Bazley's projection for a perturbed oscillator in two dimensions

(a) A particle in two dimensions has H = −∇² + V with V = V₀ + P, V₀ = 4r² and P = 2/(r² + 2) (ħ²/2m = 1). E₀ is its lowest energy. Bound E₀ from below using only matrix elements of 1/P.
(b) As in (a), with P = 2/(r² + 4).

Bounds are rounded outwards (lower ones down, upper ones up). Gaps and percentages come from the rounded numbers as printed.

(a) The ground state has no node, so work among radial states. Here ∇²ψ = ψ″ + ψ′/r, with weight r.

With V₀ alone the levels are eₙ = 2(4n + 2), so E₀ ≥ 4. As P > 0, Cauchy–Schwarz gives P ≥ Σ|φᵢ⟩(M⁻¹)ᵢⱼ⟨φⱼ| over the first few eigenfunctions, with Mᵢⱼ = (φᵢ, φⱼ/P). This leaves all other levels unmoved. Here 1/P = r²/2 + 1. In units of ‖φ₀‖², integrals are averages over e^(−2r²), with ⟨rⁿ⁺²⟩/⟨rⁿ⟩ = (n + 2)/4.

Start with φ₀ = e^(−r²):
  M₀₀ = ⟨1 + r²/2⟩ = 1 + 1/4 = 5/4
The lowest level moves to 4 + 4/5 = 24/5, which is under e₁ = 12 and so bounds E₀.

Add φ₁ = (1 − 2r²)e^(−r²), of energy 12 and squared norm 1:
  M₀₁ = ⟨1 − 3r²/2 − r⁴⟩ = 1 − 3/4 − 1/2 = −1/4
  M₁₁ = ⟨1 − 7r²/2 + 2r⁴ + 2r⁶⟩ = 1 − 7/4 + 1 + 3/2 = 7/4
On this span the operator is diag(e) + M⁻¹diag(‖φ‖²) = [[82/17, 2/17], [2/17, 214/17]]. Its characteristic equation 17E² − 296E + 1032 = 0 has no root below 4.8217, which is under e₂ = 20 and so bounds E₀.

Add φ₂ = (1 − 4r² + 2r⁴)e^(−r²), of energy 20 and squared norm 1:
  M₀₂ = ⟨1 − 7r²/2 + r⁶⟩ = 1 − 7/4 + 3/4 = 0
  M₁₂ = ⟨1 − 11r²/2 + 7r⁴ + r⁶ − 2r⁸⟩ = 1 − 11/4 + 7/2 + 3/4 − 3 = −1/2
  M₂₂ = ⟨1 − 15r²/2 + 16r⁴ − 6r⁶ − 4r⁸ + 2r¹⁰⟩ = 1 − 15/4 + 8 − 9/2 − 6 + 15/2 = 9/4
On this span the operator is diag(e) + M⁻¹diag(‖φ‖²) = [[690/143, 18/143, 4/143], [18/143, 1806/143, 20/143], [4/143, 20/143, 2928/143]]. Its characteristic equation 143E³ − 5424E² + 59816E − 178368 = 0 has no root below 4.8231, which is under e₃ = 28 and so bounds E₀.

Upper bound. Take ψ = (2 + r²)φ with φ = e^(−4r²/3), where the prefactor cancels the denominator of P. Averaging over the normalized φ², ⟨rⁿ⁺²⟩/⟨rⁿ⟩ = 3(n + 2)/16, so ⟨r²⟩ = 3/8, ⟨r⁴⟩ = 9/32 and ⟨r⁶⟩ = 81/256. Then
  norm = ⟨r⁴ + 4r² + 4⟩ = 9/32 + 3/2 + 4 = 185/32
  kinetic = ⟨64r⁶/9 + 160r⁴/9 + 100r²/9⟩ = 9/4 + 5 + 25/6 = 137/12
  potential = ⟨4r⁶ + 16r⁴ + 18r² + 4⟩ = 81/64 + 9/2 + 27/4 + 4 = 1057/64
and E₀ ≤ (137/12 + 1057/64)/(185/32) = 5363/1110 < 4.8316.

So 4.8231 ≤ E₀ ≤ 4.8316, a gap of 1.0% of the shift that P causes (0.823). Numerically (uncertified) E₀ ≈ 4.82326. On the same scale the lower bounds 4.0000, 4.8000, 4.8217 and 4.8231 miss it by 100%, 2.8%, 0.19% and 0.019%, and the upper by 1.0%.

(b) With V₀ alone the levels are eₙ = 2(4n + 2), so E₀ ≥ 4. Here 1/P = r²/2 + 2.

Start with φ₀ = e^(−r²):
  M₀₀ = ⟨2 + r²/2⟩ = 2 + 1/4 = 9/4
The lowest level moves to 4 + 4/9 = 40/9, which is under e₁ = 12 and so bounds E₀.

Add φ₁ = (1 − 2r²)e^(−r²), of energy 12 and squared norm 1:
  M₀₁ = ⟨2 − 7r²/2 − r⁴⟩ = 2 − 7/4 − 1/2 = −1/4
  M₁₁ = ⟨2 − 15r²/2 + 6r⁴ + 2r⁶⟩ = 2 − 15/4 + 3 + 3/2 = 11/4
On this span the operator is diag(e) + M⁻¹diag(‖φ‖²) = [[218/49, 2/49], [2/49, 606/49]]. Its characteristic equation 49E² − 824E + 2696 = 0 has no root below 4.44876, which is under e₂ = 20 and so bounds E₀.

Add φ₂ = (1 − 4r² + 2r⁴)e^(−r²), of energy 20 and squared norm 1:
  M₀₂ = ⟨2 − 15r²/2 + 2r⁴ + r⁶⟩ = 2 − 15/4 + 1 + 3/4 = 0
  M₁₂ = ⟨2 − 23r²/2 + 17r⁴ − 3r⁶ − 2r⁸⟩ = 2 − 23/4 + 17/2 − 9/4 − 3 = −1/2
  M₂₂ = ⟨2 − 31r²/2 + 36r⁴ − 22r⁶ + 2r¹⁰⟩ = 2 − 31/4 + 18 − 33/2 + 15/2 = 13/4
On this span the operator is diag(e) + M⁻¹diag(‖φ‖²) = [[2754/619, 26/619, 4/619], [26/619, 7662/619, 36/619], [4/619, 36/619, 12576/619]]. Its characteristic equation 619E³ − 22992E² + 245704E − 692544 = 0 has no root below 4.44888, which is under e₃ = 28 and so bounds E₀.

Upper bound. Take ψ = (4 + r²)φ with φ = e^(−6r²/5), where the prefactor cancels the denominator of P. Averaging over the normalized φ², ⟨rⁿ⁺²⟩/⟨rⁿ⟩ = 5(n + 2)/24, so ⟨r²⟩ = 5/12, ⟨r⁴⟩ = 25/72 and ⟨r⁶⟩ = 125/288. Then
  norm = ⟨r⁴ + 8r² + 16⟩ = 25/72 + 10/3 + 16 = 1417/72
  kinetic = ⟨144r⁶/25 + 912r⁴/25 + 1444r²/25⟩ = 5/2 + 38/3 + 361/15 = 1177/30
  potential = ⟨4r⁶ + 32r⁴ + 66r² + 8⟩ = 125/72 + 100/9 + 55/2 + 8 = 3481/72
and E₀ ≤ (1177/30 + 3481/72)/(1417/72) = 31529/7085 < 4.45011.

So 4.44888 ≤ E₀ ≤ 4.45011, a gap of 0.27% of the shift that P causes (0.449). Numerically (uncertified) E₀ ≈ 4.448893. On the same scale the lower bounds 4.00000, 4.44444, 4.44876 and 4.44888 miss it by 100%, 0.99%, 0.030% and 0.0029%, and the upper by 0.27%.